Traces of powers of H for seven Pauli strings on two qubits

Each site has a spin ½ with Pauli matrices X, Y, Z, and a string is a product of these. From symmetries and four moments of the spectrum, bound the lowest eigenvalue E₀ of
  (a) H = X₁ + X₂ + 2X₁X₂ − 2Z₁X₂ − Z₁Z₂ + 2Y₁Z₂ + 2Z₁Y₂
  (b) H = −X₁ − 2X₂ − X₁X₂ − Z₁X₂ + Z₁Z₂ + Y₁Z₂ − Z₁Y₂
  (c) H = X₁ − 3X₂ + 2X₁X₂ − 3Z₁X₂ + 2Z₁Z₂ − 3Y₁Z₂ + 3Z₁Y₂

Bounds are rounded outwards (lower ones down, upper ones up). Percentages come from the rounded numbers as printed.

(a) Let τ be the trace divided by 4, which picks out the constant term. Then τ(H) = 0 and τ(H²) = 1 + 1 + 4 + 4 + 1 + 4 + 4 = 19. The commuting pairs give
  2(X₁)(X₂) = 2X₁X₂
  2(X₁)(2X₁X₂) = 4X₂
  2(X₂)(2X₁X₂) = 4X₁
  2(X₂)(−2Z₁X₂) = −4Z₁
  2(2X₁X₂)(−Z₁Z₂) = 4Y₁Y₂
  2(2X₁X₂)(2Y₁Z₂) = 8Z₁Y₂
  2(2X₁X₂)(2Z₁Y₂) = 8Y₁Z₂
  2(−2Z₁X₂)(2Y₁Z₂) = 8X₁Y₂
  2(2Y₁Z₂)(2Z₁Y₂) = 8X₁X₂
so H² = 19 + 10X₁X₂ + 4X₂ + 8Y₁Z₂ + 4Y₁Y₂ + 4X₁ − 4Z₁ + 8Z₁Y₂ + 8X₁Y₂. Pairing equal strings, τ(H³) = 4 + 4 + 2·10 + 2·8 + 2·8 = 60 and τ(H⁴) = 19² + 10² + 4² + 8² + 4² + 4² + 4² + 8² + 8² = 717.

By Samuelson's inequality, a value taken by a fraction w of a list is within √(variance·(1/w − 1)) of its mean. With w = 1/4, E₀ ≥ −√(19·3) = −√57 ≥ −7.5499.

The same inequality holds for the spectrum of (H − 3)². For (H − a)², the mean is τ(H²) + a² and the variance is τ(H⁴) − τ(H²)² − 4aτ(H³) + 4a²τ(H²). Here the mean is 19 + 9 = 28 and the variance is 717 − 361 − 720 + 684 = 320. So (E₀ − 3)² ≤ 28 + √(320·3) = 28 + 8√15, and E₀ ≥ −4.6801.

The best mixed state proportional to (H − b)² has as its energy the lower root of τ(H²)x² − τ(H³)x − τ(H²)². From 19x² − 60x − 361 = 0, E₀ ≤ −3.0571. To do better, take the state (unnormalized, with Z = 1 on ↑):
  (1 + 3i)|↑↑⟩ + (1 + 2i)|↑↓⟩ + 3|↓↑⟩ − 5|↓↓⟩ on sites 1 and 2, with ⟨X₁⟩ = ⟨X₁X₂⟩ = −4/49, ⟨X₂⟩ = −16/49, ⟨Y₁Z₂⟩ = −38/49, ⟨Z₁X₂⟩ = 44/49, ⟨Z₁Y₂⟩ = −2/49, ⟨Z₁Z₂⟩ = 3/7
This gives ⟨H⟩ = −4/49 − 16/49 + 2·(−4/49) − 2·(44/49) − 3/7 + 2·(−38/49) + 2·(−2/49) = −31/7 ≤ −4.4285.

Hence −4.6801 ≤ E₀ ≤ −4.4285, a gap of 5.7% of the trial energy's depth below the spectrum's mean (at 0). Numerically (uncertified) E₀ ≈ −4.4431, so the lower bound has 94% of the slack.

(b) Here τ(H²) = 1 + 4 + 1 + 1 + 1 + 1 + 1 = 10. The commuting pairs give
  2(−X₁)(−2X₂) = 4X₁X₂
  2(−X₁)(−X₁X₂) = 2X₂
  2(−2X₂)(−X₁X₂) = 4X₁
  2(−2X₂)(−Z₁X₂) = 4Z₁
  2(−X₁X₂)(Z₁Z₂) = 2Y₁Y₂
  2(−X₁X₂)(Y₁Z₂) = −2Z₁Y₂
  2(−X₁X₂)(−Z₁Y₂) = 2Y₁Z₂
  2(−Z₁X₂)(Y₁Z₂) = 2X₁Y₂
  2(Y₁Z₂)(−Z₁Y₂) = −2X₁X₂
so H² = 10 + 2X₁X₂ + 2X₂ + 2Y₁Z₂ + 2Y₁Y₂ + 4X₁ + 4Z₁ − 2Z₁Y₂ + 2X₁Y₂. Pairing equal strings, τ(H³) = −4 − 2·2 − 2 + 2 + 2 = −6 and τ(H⁴) = 10² + 2² + 2² + 2² + 2² + 4² + 4² + 2² + 2² = 156.

With w = 1/4, E₀ ≥ −√(10·3) = −√30 ≥ −5.4773.

The same inequality holds for the spectrum of (H − 3/2)². Here the mean is 10 + 9/4 = 49/4 and the variance is 156 − 100 + 36 + 90 = 182. So (E₀ − 3/2)² ≤ 49/4 + √(182·3) = 49/4 + √546, and E₀ ≥ −4.468.

From 10x² + 6x − 100 = 0, E₀ ≤ −3.4764. To do better, take the state:
  3|↑↑⟩ + 4|↑↓⟩ + 3|↓↑⟩ + 2|↓↓⟩ on sites 1 and 2, with ⟨X₁⟩ = 17/19, ⟨X₂⟩ = ⟨X₁X₂⟩ = 18/19, ⟨Y₁Z₂⟩ = ⟨Z₁Y₂⟩ = 0, ⟨Z₁X₂⟩ = 6/19, ⟨Z₁Z₂⟩ = −6/19
This gives ⟨H⟩ = −17/19 − 2·(18/19) − 18/19 − 6/19 − 6/19 = −83/19 ≤ −4.3684.

Hence −4.468 ≤ E₀ ≤ −4.3684, a gap of 2.3% of the trial energy's depth below the spectrum's mean (at 0). Numerically E₀ ≈ −4.4226, so the upper bound has 54% of the slack.

(c) Here τ(H²) = 1 + 9 + 4 + 9 + 4 + 9 + 9 = 45. The commuting pairs give
  2(X₁)(−3X₂) = −6X₁X₂
  2(X₁)(2X₁X₂) = 4X₂
  2(−3X₂)(2X₁X₂) = −12X₁
  2(−3X₂)(−3Z₁X₂) = 18Z₁
  2(2X₁X₂)(2Z₁Z₂) = −8Y₁Y₂
  2(2X₁X₂)(−3Y₁Z₂) = −12Z₁Y₂
  2(2X₁X₂)(3Z₁Y₂) = 12Y₁Z₂
  2(−3Z₁X₂)(−3Y₁Z₂) = −18X₁Y₂
  2(−3Y₁Z₂)(3Z₁Y₂) = −18X₁X₂
so H² = 45 − 24X₁X₂ + 4X₂ + 12Y₁Z₂ − 8Y₁Y₂ − 12X₁ + 18Z₁ − 12Z₁Y₂ − 18X₁Y₂. Pairing equal strings, τ(H³) = −12 − 3·4 + 2·(−24) − 3·12 + 3·(−12) = −144 and τ(H⁴) = 45² + 24² + 4² + 12² + 8² + 12² + 18² + 12² + 18² = 3761.

With w = 1/4, E₀ ≥ −√(45·3) = −3√15 ≥ −11.6190.

The same inequality holds for the spectrum of (H − 7/2)². Here the mean is 45 + 49/4 = 229/4 and the variance is 3761 − 2025 + 2016 + 2205 = 5957. So (E₀ − 7/2)² ≤ 229/4 + √(5957·3) = 229/4 + √17871, and E₀ ≥ −10.3179.

From 45x² + 144x − 2025 = 0, E₀ ≤ −8.4963. To do better, take the state:
  (4 + 3i)|↑↑⟩ + 6|↑↓⟩ + (−4 + 2i)|↓↑⟩ + (−2 − 3i)|↓↓⟩ on sites 1 and 2, with ⟨X₁⟩ = −22/47, ⟨X₂⟩ = 26/47, ⟨X₁X₂⟩ = −41/47, ⟨Y₁Z₂⟩ = 38/47, ⟨Z₁X₂⟩ = 22/47, ⟨Z₁Y₂⟩ = −34/47, ⟨Z₁Z₂⟩ = −9/47
This gives ⟨H⟩ = −22/47 − 3·(26/47) + 2·(−41/47) − 3·(22/47) + 2·(−9/47) − 3·(38/47) + 3·(−34/47) = −482/47 ≤ −10.2553.

Hence −10.3179 ≤ E₀ ≤ −10.2553, a gap of 0.61% of the trial energy's depth below the spectrum's mean (at 0). Numerically E₀ ≈ −10.2921, so the upper bound has 59% of the slack.